Sum-rule bounds on the frontier π polarizability of 4-hydroxybenzylideneimidazolinone

4-Hydroxybenzylideneimidazolinone, C₁₀H₈N₂O₂, has the SMILES O=C1NC=N/C1=C\c1ccc(O)cc1, whose order numbers its heavy atoms. It is held planar, with these (y, z) in Å: O1 (−1.90, −3.68), C2 (−0.74, −3.31), N3 (0.40, −4.13), C4 (1.52, −3.31), N5 (1.27, −2.04), C6 (−0.14, −1.94), C7 (−0.90, −0.82), C8 (−0.52, 0.58), C9 (0.82, 1.02), C10 (1.12, 2.37), C11 (0.10, 3.33), O12 (0.34, 4.67), C13 (−1.24, 2.91), C14 (−1.54, 1.56), H on O12 (1.30, 4.82). The other hydrogens lie on the outer bisectors, with N–H = 1.01 Å and C–H = 1.09 Å. Ĥ is the Coulomb Hamiltonian of 8 of its 16 valence π electrons (90 electrons in all are frozen) in 8 orbitals: π₅² π₆² π₇² π₈² of Hartree–Fock (RHF) in 6-31G, and the lowest 4 of the 6 virtual π combinations closest to the STO-3G space. Its rounded integrals define a finite-basis problem, not the continuum one. Energies are in Eh, with totals counted from E(RHF) = −641.683 Eh. The Fock levels are π₅ −0.445 (33% on N3), π₆ −0.369 (16% each on C10 and N5), π₇ −0.354 (31% on C13), π₈ −0.289 (19% on C6), π₉ 0.107 (27% on C7), π₁₀ 0.224 (29% on C14), π₁₁ 0.239 (22% on C11) and π₁₂ 0.270 (28% on C4). Percentages are uncertified weights of orbitals on atoms and, below, of vectors in excitations i → a of the RHF determinant (only the largest are listed).

ψ is the lowest of 1764 ¹A′ states (in Cs). An excited state n, at ω above it, has strength s = |⟨n|Z|ψ⟩|², where Z sums the electrons' coordinates. Bound α_zz = 2Σs/ω, and likewise α_yy, in atomic units, from the sums m_k = Σsωᵏ, which are expectation values in ψ, and a sharp floor under ω. Bounds are rounded outwards. Widths are taken from the printed bounds; other table entries, intermediate steps and diagnostics use unrounded values.

Z takes ψ into 1763 excited ¹A′ states, as 62% π₈ → π₉, 14% π₇ → π₁₀ and 5.8% π₆ → π₁₁. The lowest (91% π₈ → π₉) has ω ≥ Δ = 0.251. Both ψ and Δ come from an untimed diagonalization, and are then verified. The sums are m₀ = 14.4716, m₁ = 4.79765, m₂ = 1.80932 and m₃ = 0.802748. Putting every ω at Δ gives Unsöld's α_zz ≤ 2m₀/Δ = 28.943/0.251 ≈ 116. The mean is a₁ = m₁/m₀ = 0.33152, so by convexity α_zz ≥ 28.943/0.33152 ≈ 87.3. With the variance b₁² = m₂/m₀ − a₁² ≈ 0.01512, the worst case is a 2×2 matrix with elements a₁, b₁ and a* that has one level at Δ. That needs a* = 0.251 + 0.01512/(0.33152 − 0.251) ≈ 0.4388, so α_zz ≤ 28.943/(0.33152 − 0.01512/0.4388) ≈ 97.5. From m₃ the true element is a₂ ≈ 0.5959, and 28.943/(0.33152 − 0.01512/0.5959) ≈ 94.5 is a lower bound again. In general the sums through m_2k fix k Lanczos steps, and α_zz = 2m₀/(a₁ − b₁²/(a₂ − b₂²/…)). As the derivatives of 1/ω alternate in sign, this is too low when cut off after a_k (Gauss), and too high when closed by the a* that puts a pole at Δ (Radau):
k | a_k | b_k | a* | α_zz ≥ | ≤ | width/middle
1 | 0.3315 | 0.1230 | 0.4388 | 87.3 | 97.5 | 11%
2 | 0.5959 | 0.2849 | 0.7674 | 94.5 | 96.3 | 1.9%
3 | 0.9447 | 0.3444 | 0.9197 | 95.87 | 96.14 | 0.28%
4 | 1.196 | 0.4163 | 0.8784 | 96.066 | 96.111 | 0.047%
5 | 1.435 | 0.5571 | 0.8086 | 96.091 | 96.103 | 0.012%

The 5 steps take 15 ms. At k = 2, Gauss puts the rounded strengths 12.53 at 0.283 and 1.94 at 0.644, and Radau 9.28 at 0.251, 5.00 at 0.456 and 0.19 at 0.988. The uncertified spectrum's main lines are 9.10 at 0.252 (91% π₈ → π₉), 0.477 at 0.418 (32% π₇ → π₁₀) and 2.36 at 0.439 (30% π₇ → π₁₀). Radau's pole at Δ gives 77% of its bound, and the real level 75% of α_zz. The upper side has 9.4% of the unrounded slack. The oscillator strengths sum to 2m₁ = 9.60, against 8 active electrons, and Kirkwood's continuum formula 4m₀²/8 = 104.7 is no lower bound here: it exceeds the upper one.

Y takes ψ into 1763 excited ¹A′ states, as 19% π₇ → π₁₁, 16% π₈ → π₁₀ and 11% π₅ → π₉. The lowest (91% π₈ → π₉) has ω ≥ Δ = 0.251. Here m₀ = 6.406, so α_yy ≤ 12.81/0.251 ≈ 51.1, and then:
k | a_k | b_k | a* | α_yy ≥ | ≤ | width/middle
1 | 0.4320 | 0.08142 | 0.2876 | 29.6 | 31.4 | 5.9%
2 | 0.6828 | 0.2606 | 0.4229 | 30.34 | 30.56 | 0.72%
3 | 0.8638 | 0.3514 | 0.5311 | 30.434 | 30.475 | 0.13%

By each table's last row, the difference α_zz − α_yy lies in [65.616, 65.669], and its sign is settled at k = 1. At a frequency ν < 0.251, 2/ω becomes 1/(ω − ν) + 1/(ω + ν). At k = 5, the ν² coefficient of α_zz lies in [1262.8, 1265.3], and α_zz(ν) in:
ν | k = 1 | k = 2 | k = 5
0.075 | [92.0, 105.7] | [101.2, 104.2] | [103.838, 103.868]
0.15 | [109, 144] | [129, 141] | [138.87, 139.15]
0.23 | [168, 525] | [267, 492] | [453, 479]